Closed-walk bounds for the Γ-matrix Kitaev model on a bond-depleted body-centred cubic lattice, K = (3, 1, 1)

Spins 3/2, each with five anticommuting Hermitian matrices Γ that square to 1, sit on an infinite body-centred cubic lattice with 2/5 of its bonds removed. Its 3D cell has five sites (A1 to A4, B), and A2(1,0,0) is A2 shifted by (1,0,0) cells. Each cell's twelve bonds form three symmetry classes:
class 1, K₁ = 3: A1–A2, A1–A3, A2–A4, A3–A4 (making squares)
class 2, K₂ = 1: A1–A2(1,0,0), A1–A3(1,0,0), A2–A4(−1,0,0), A3–A4(−1,0,0) (making squares)
class 3, K₃ = 1: A1–B(1,0,−1), A2–B, A3–B(−1,1,−1), A4–B(1,1,0) (making four-arm stars)
A site uses a different Γ for each of its bonds in H = Σ K ΓᵢΓⱼ. Bound the ground-state energy per site, e, without assuming a flux sector.

Bounds are rounded outwards (lower ones down, upper ones up). Gaps come from the printed bounds.

Kitaev's mapping turns H into free Majorana fermions with conserved bond signs uᵢⱼ = −uⱼᵢ = ±1. For the best signs, e = −⟨|ε|⟩/2, averaged over the eigenvalues ε of Mᵢⱼ = iKuᵢⱼ. Row sums show |ε| ≤ 9. The moments μₙ = ⟨εⁿ⟩ count closed walks, and odd loops cancel against their reverses. Let w₁, w₂, w₃, w₄ be the mean product of iu around these loops, from −1 (π flux) to 1:
w₁: A1–A2–A4–A3, one square a cell
w₂: A1–A2–A4–A2(1,0,0), four squares a cell
w₃: A1–A2–A4–A3(1,0,0), four squares a cell
w₄: A1–A2(1,0,0)–A4–A3(1,0,0), one square a cell
With ΣK² = 21 at A1 and 4 at B,
  μ₂ = 88/5
  μ₄ = 2896/5 + (648/5)w₁ + (288/5)w₂ + (288/5)w₃ + (8/5)w₄
  μ₆ = 110512/5 + (46656/5)w₁ + (27648/5)w₂ + (27648/5)w₃ + 192w₄ + 1728v
where −1 ≤ v ≤ 1 averages the 16 further loops a cell that 6 steps can trace.

Cauchy–Schwarz gives e ≥ −√μ₂/2 ≥ −2.0977. An even polynomial that touches t = |ε| from above at 3 and 11/2 uses more:
  386595 + 77515t² − 1520t⁴ + 16t⁶ − 324258t = (t − 3)²(2t − 11)²(355 + 68t + 4t²) ≥ 0.
Averaging gives 324258⟨|ε|⟩ ≤ 6120567/5 − (238464/5)w₁ + (4608/5)w₂ + (4608/5)w₃ + 640w₄ + 27648v, which is at most 6509687/5, at w₁ = −1, w₂ = 1, w₃ = 1, w₄ = 1 and v = 1. So e ≥ −6509687/3242580 > −2.0076.

For a trial sector, take u = 1 along each bond as listed, but −1 on A1–A3, A1–A2(1,0,0), A4–B(1,1,0), A1(0,0,1)–A2(0,0,1) and A1(0,0,1)–A2(1,0,1), repeated by (2,0,0), (1,0,1) and (0,1,0). Then w₁ = −1, w₂ = 1/2, w₃ = −1/2 and w₄ = −1, and this sector has μ₄ = 448 and μ₆ = 62896/5. Hölder's inequality gives e ≤ −√(μ₂³/μ₄)/2 ≤ −1.7442, and polynomials under |ε| of degree 8 and 32 give −1.8330 and −1.8682. An uncertified band sum is −1.8715.

Any even polynomial above |ε| on [0, 9] bounds e from below once every loop is given its worst flux. A linear program picks one of each degree, and Sturm's theorem checks it. The last two columns describe the uncertified optimum, and like the gap they use the loop relations.
degree | loop types | e ≥ | with loop relations | relative gap to −1.8682 | touches at t | w₁, w₂, w₃, w₄
2 | 0 | −2.0977 | −2.0977 | 12% | 4.2 | –
4 | 4 | −2.0897 | −2.0478 | 9.6% | 3.9, 9.0 | −1, 1, −1, −1
6 | 8 | −2.0040 | −1.9567 | 4.7% | 2.4, 5.4 | −1, 0, 0, 1
8 | 36 | −2.0039 | −1.9472 | 4.2% | 2.2, 5.3, 9.0 | −1, 0, 0, 1
10 | 246 | −2.0037 | −1.9211 | 2.8% | 1.6, 4.8, 6.4 | −0.97, 1, −0.97, −0.97
Loops of types 1 and 2 merge into one of type 3, whose sign is their product. That relation requires −w₁ − w₂ − w₃ ≤ 1. Without the relations, the optimum at degree 4 has w₁ = −1, w₂ = −1 and w₃ = −1, which makes the left side 3.

The best lower bound is the table's entry for degree 10 with loop relations, from a separate polynomial that isn't printed. So −1.9211 ≤ e ≤ −1.8682. At degree 10 with the loop relations, w₁ ≥ 0.06 would force e ≥ −1.8681, so over 47% of those squares have π flux. The 0.0529 between the bounds is too wide for this energy argument to fix the sign of w₁, w₂ or w₃. Only w₁, w₂ and w₃ were tested in this way.